A ground-state bootstrap for a spin-½ chain with XZX, XZ and X terms

Each site n ∈ ℤ has a spin ½, with Pauli matrices Xₙ, Yₙ, Zₙ, and

H = Σₙ [XₙZₙ₊₁Xₙ₊₂ + XₙZₙ₊₁ + 0.5 Xₙ].

Without a trial state, bound ⟨Xₙ⟩ and the energy per site, e, in every translation-invariant ground state.

Bounds are rounded outwards (lower ones down, upper ones up). Widths and percentages come from the printed bounds.

A ground state is stationary and no local operator A can lower its energy, so ⟨[H, A]⟩ = 0 and ⟨A†[H, A]⟩ ≥ 0. Here

[H, Xₙ] = 2i(Xₙ₋₁Yₙ + Xₙ₋₁YₙXₙ₊₁),
[H, Yₙ] = 2i(0.5Zₙ − Xₙ₋₁Xₙ + ZₙZₙ₊₁ + Xₙ₋₂Zₙ₋₁Zₙ − Xₙ₋₁XₙXₙ₊₁ + ZₙZₙ₊₁Xₙ₊₂),
[H, Zₙ] = 2i(−0.5Yₙ − YₙZₙ₊₁ − Xₙ₋₂Zₙ₋₁Yₙ − YₙZₙ₊₁Xₙ₊₂).

A semidefinite program over locally translation-invariant density matrices on four spins gives only ⟨Xₙ⟩ ≥ −1. Each line adds one equation, or the real part of one inequality, rescaled and with its strings translated to the origin. It was picked for its gain and brevity, from up to 12 violated ones tried at that step. Its value at the previous optimum and the program's new bound follow. Any last steps that gained almost nothing are left out.
- A = Z₂ + 2iX₁Y₂ − 2Y₁Y₂: ⟨X₁ + 4X₁X₂ + 42X₁Z₂ − 6Z₁X₂ + 8X₁Z₃ − 4X₁X₂X₃ + 36X₁Z₂X₃ − 16Z₁X₂Z₃ + 8X₁Z₃X₄ + 4X₁Z₂Z₃X₄ − 16Z₁X₂Z₃X₄⟩ ≤ 0 (was 7.00), and now ⟨Xₙ⟩ ≥ −0.903.
- A = Z₂ − X₁Z₂ − iZ₁Y₂: ⟨2Z₁ − 8X₁Z₂ + Z₁X₂ + 4Z₁Z₃ + 2X₁X₂X₃ + 4X₁X₂Z₃ − 12X₁Z₂X₃ + 4Z₁Z₃X₄ + 4X₁X₂Z₃X₄ + 2X₁Z₂Z₃X₄⟩ ≥ 0 (was −1.00), and now ⟨Xₙ⟩ ≥ −0.893.
- A = X₁Y₂ + 2iX₁Z₂ + 2iY₁Y₂: ⟨5X₁ + 38X₁Z₂ − 12Z₁X₂ + 16X₁X₃ + 16Z₁Z₃ + 20X₁Z₂X₃ − 8Z₁X₂Z₃ + 16Z₁Z₃X₄ − 8Z₁X₂Z₃X₄⟩ ≤ 4 (was 5.72), and now ⟨Xₙ⟩ ≥ −0.882.

Starting afresh from ⟨Xₙ⟩ ≤ 1:
- A = X₁Y₂X₃: ⟨2X₁ + 2X₁X₂ − X₁Z₂X₃ − 2X₁Y₂Y₃X₄⟩ = 0 (was 4.00), and now ⟨Xₙ⟩ ≤ 0.623.
- A = Y₁ − iZ₁Z₂: ⟨7X₁ + 2Z₁ + 8X₁Z₂ + 4X₁Y₂Y₃ + 14X₁Z₂X₃ + 4X₁Z₂Z₄⟩ ≤ −4 (was 23.19), and now ⟨Xₙ⟩ ≤ 0.445.
- A = Z₁ + iY₁Z₂ − Z₁X₂: ⟨6X₁ + 2Z₁ − 4X₁X₂ + 9X₁Z₂ + 2X₁Y₂Y₃ + 12X₁Z₂X₃ + 2X₁Z₂Z₃ + 4X₁Z₂Z₄ − 4X₁Z₂X₃X₄ + 2X₁Z₂Z₃X₄⟩ ≤ −4 (was −2.27), and now ⟨Xₙ⟩ ≤ 0.429.
- A = Y₁X₂: ⟨2X₁X₂ − Z₁X₂ + 2X₁X₂X₃ − 2X₁Z₂Z₃X₄⟩ = 0 (was −0.69), and now ⟨Xₙ⟩ ≤ 0.426.

Starting afresh from e ≤ 1.620:
- A = Y₁ − iZ₁Z₂: ⟨7X₁ + 2Z₁ + 8X₁Z₂ + 4X₁Y₂Y₃ + 14X₁Z₂X₃ + 4X₁Z₂Z₄⟩ ≤ −4 (was 23.65), and now e ≤ 0.203.
- A = 2X₂ − X₁X₂ − 2iX₁Y₂: ⟨3X₁ − 2Z₁ + 9X₁Z₂ − 2Z₁X₂ − 2X₁X₃ + 7X₁Z₂X₃ − 2X₁Z₂Z₃⟩ ≤ −4 (was 3.99), and now e ≤ −0.212.
- A = 2X₂ − 2iX₁Y₂ − X₁Z₂: ⟨25X₁ + 8Z₁ + 4X₁X₂ + 38X₁Z₂ + 8Z₁X₂ + 4X₁Y₂Y₃ + 34X₁Z₂X₃ + 4X₁Z₂Z₃ + 4X₁Z₂Z₃X₄⟩ ≤ −20 (was −2.88), and now e ≤ −0.346.

The state may be averaged over complex conjugation and over the Pauli strings that commute with H, which settles many equations. With the remaining ones that fit the window (for single strings A within it), and the inequalities of all A on k adjacent spins, the bounds are as follows. Widths are those of e, relative to the estimate |e| ≈ 1.11747 from the trial state below.

spins | k | equations | ⟨Xₙ⟩ | e | width / |e| | time
3 | 1 | 1 | −1 to 0.743 | −1.161 to 0.167 | 119% | 0.04 s
4 | 2 | 6 | −0.809 to 0.403 | −1.118 to −0.545 | 51% | 0.08 s
5 | 3 | 28 | 0.348 to 0.362 | −1.1176 to −1.1105 | 0.64% | 2 s
6 | 3 | 120 | 0.3544 to 0.3617 | −1.1175 to −1.1137 | 0.34% | 36 s

A matrix-product state of bond dimension 16 has ⟨Xₙ⟩ = 0.3616 and proves e ≤ −1.11747. On five spins:

conditions | ⟨Xₙ⟩
equations only | −1 to 0.614
equations, k = 1 | −1 to 0.439
equations, k = 2 | −0.782 to 0.379
equations, k = 3 | 0.348 to 0.362
e ≤ −1.11747 only | 0.3546 to 0.369
equations, k = 3, e ≤ −1.11747 | 0.36135 to 0.36176

Without a trial state, the best bounds are 0.3544 ≤ ⟨Xₙ⟩ ≤ 0.3617 and −1.1175 ≤ e ≤ −1.1137. They come from the first table's row for six spins. The programs' certificates are not printed.